Positive kernels for the spin-½ chain with XX couplings 2/(r(r + 1)) and short-range XX bonds

Each site n ∈ ℤ has a spin Sₙ of length ½ (ħ = 1), and

H = Σₙ Σᵣ J(r) (SˣₙSˣₙ₊ᵣ + SʸₙSʸₙ₊ᵣ) + Σₙ [−0.5 (SˣₙSˣₙ₊₁ + SʸₙSʸₙ₊₁)],

with J(r) = 2/(r(r + 1)) for every r ≥ 1. Bound the ground-state energy per site, e, with no cut-off on the range.

Bounds are rounded outwards (lower ones down, upper ones up), and each term of a lower bound, such as the self-energy, is rounded down. Gaps and percentages come from the printed numbers.

For a block of ℓ adjacent spins with total spin T, let Q(ℓ) = (Tˣ)² + (Tʸ)² ≥ 0. Summed over positions, it holds each pair at distance r < ℓ with weight 2(ℓ − r), and each [(Sˣₙ)² + (Sʸₙ)²] with weight ℓ. Since J = 1, 1/3, 1/6, 1/10, 1/15, 1/21, … is convex, the numbers a(ℓ) = [J(ℓ − 1) − 2J(ℓ) + J(ℓ + 1)]/2 are positive: a(4) = 1/60, a(5) = 1/140, a(6) = 1/280, a(7) = 1/504, …. Per site, the sum of a(ℓ)Q(ℓ) over ℓ ≥ 4 is ½G(0) [(Sˣₙ)² + (Sʸₙ)²] + Σᵣ G(r) [SˣₙSˣₙ₊ᵣ + SʸₙSʸₙ₊ᵣ], where G equals J for r ≥ 3 and continues inwards along a straight line, G(2) = 7/30, G(1) = 3/10 and G(0) = 11/30. G is called a positive kernel because this operator is nonnegative. Odd blocks have half-integer spin and Q ≥ 1/2, so it is even at least (1/2)[a(5) + a(7) + …] ≥ 0.0053.

Taking that operator out of H leaves J − G = 7/10 at r = 1 and 1/10 at r = 2, the short-range terms, and the self-energy −(11/60) [(Sˣₙ)² + (Sʸₙ)²] = −11/120. Apart from that constant, this is the sum of the translates of

K = (1/10) (Sˣ₁Sˣ₂ + Sʸ₁Sʸ₂ + Sˣ₂Sˣ₃ + Sʸ₂Sʸ₃ + Sˣ₁Sˣ₃ + Sʸ₁Sʸ₃),

and so at least K's lowest level per site. The sectors of K begin at −0.05 for total Sᶻ = ±½ (3 states) and 0 for ±3/2 (1). So e ≥ −0.05 − 0.0917 + 0.0053 = −0.1364.

A matrix-product state of bond dimension 24, with blocks of over 49 spins bounded piecewise by Cauchy–Schwarz, gives e ≤ −0.1250. It has ⟨Q(4)⟩ = 0.48, ⟨Q(5)⟩ = 0.50, ⟨Q(6)⟩ = 0.50, ⟨Q(7)⟩ = 0.50 and ⟨Q(12)⟩ = 0.51. Its Σ a(ℓ)[⟨Q(ℓ)⟩ − min Q(ℓ)] over 4 ≤ ℓ ≤ 49 is 0.011, which is 96% of the gap from −0.1250 down to −0.1364.

Using only blocks with ℓ ≥ 6 gives G(0), …, G(4) ≈ 0.1619, 0.1429, 0.1238, 0.1048, 0.0857, so J − G ≈ 0.8571, 0.2095, 0.0619, 0.0143. Sharing each remaining term unevenly among its copies on five spins gives

K = 0.08 (Sˣ₁Sˣ₂ + Sʸ₁Sʸ₂) + 0.09855 (Sˣ₂Sˣ₃ + Sʸ₂Sʸ₃) + 0.09855 (Sˣ₃Sˣ₄ + Sʸ₃Sʸ₄) + 0.08 (Sˣ₄Sˣ₅ + Sʸ₄Sʸ₅) + 0.08 (Sˣ₁Sˣ₃ + Sʸ₁Sʸ₃) + 0.0495 (Sˣ₂Sˣ₄ + Sʸ₂Sʸ₄) + 0.08 (Sˣ₃Sˣ₅ + Sʸ₃Sʸ₅) + 0.03095 (Sˣ₁Sˣ₄ + Sʸ₁Sʸ₄) + 0.03095 (Sˣ₂Sˣ₅ + Sʸ₂Sʸ₅) + 0.0143 (Sˣ₁Sˣ₅ + Sʸ₁Sʸ₅).

The sectors of K begin at −0.09153 for total Sᶻ = ±½, −0.061 for ±3/2 and 0 for ±5/2. So e ≥ −0.0916 − 0.0405 (self-energy) + 0.0018 (odd blocks) − 0.0001 (rounding of the couplings) = −0.1304.

Below, couplings that fit in a cluster are bounded by minimizing over density matrices with equal left and right marginals. The longer ones are each set to their least value, −0.5 J(r), or absorbed in a kernel that equals J at those distances. It is the straight line, or an optimized one that may hold any squares of weighted sums of 25 adjacent spins and reweight the odd blocks. A gap is the distance to −0.1250 as a fraction of |e| ≈ 0.1250.

spins | ΣJ beyond the cluster | bond by bond | gap | straight line | gap | optimized | gap | its time
3 | 0.67 | −0.50001 | 300% | −0.1363 | 9.0% | −0.1349 | 7.9% | 0.07 s
4 | 0.50 | −0.417 | 234% | −0.1363 | 9.0% | −0.1349 | 7.9% | 0.09 s
5 | 0.40 | −0.328 | 162% | −0.1298 | 3.8% | −0.1290 | 3.2% | 0.1 s
6 | 0.33 | −0.311 | 149% | −0.1298 | 3.8% | −0.1290 | 3.2% | 0.1 s
7 | 0.29 | −0.269 | 115% | −0.1276 | 2.1% | −0.1272 | 1.8% | 0.3 s
8 | 0.25 | −0.261 | 109% | −0.1276 | 2.1% | −0.1272 | 1.8% | 3 s

Altogether −0.1272 ≤ e ≤ −0.1250. The lower bound comes from the table's optimized entry for eight spins, by a separate certificate that is not printed. On eight spins the optimized kernel leaves a gap of 0.0022, 62 times smaller than the 0.1360 from bounding far bonds one by one. The kernels there, and the uncertified means of SˣₙSˣₙ₊ᵣ + SʸₙSʸₙ₊ᵣ, are:

r | J | straight-line G | optimized G | mean with the optimized G | in the trial state
0 | – | 0.072 | 0.072 | – | –
1 | 1.0 | 0.067 | 0.067 | −0.285 | −0.252
2 | 0.33 | 0.061 | 0.063 | 0.071 | 0.005
3 | 0.17 | 0.056 | 0.058 | −0.077 | −0.013
4 | 0.10 | 0.050 | 0.052 | 0.082 | 0.021
5 | 0.067 | 0.044 | 0.047 | −0.077 | −0.014
6 | 0.048 | 0.039 | 0.040 | 0.071 | 0.006
7 | 0.036 | 0.033 | 0.035 | −0.285 | −0.004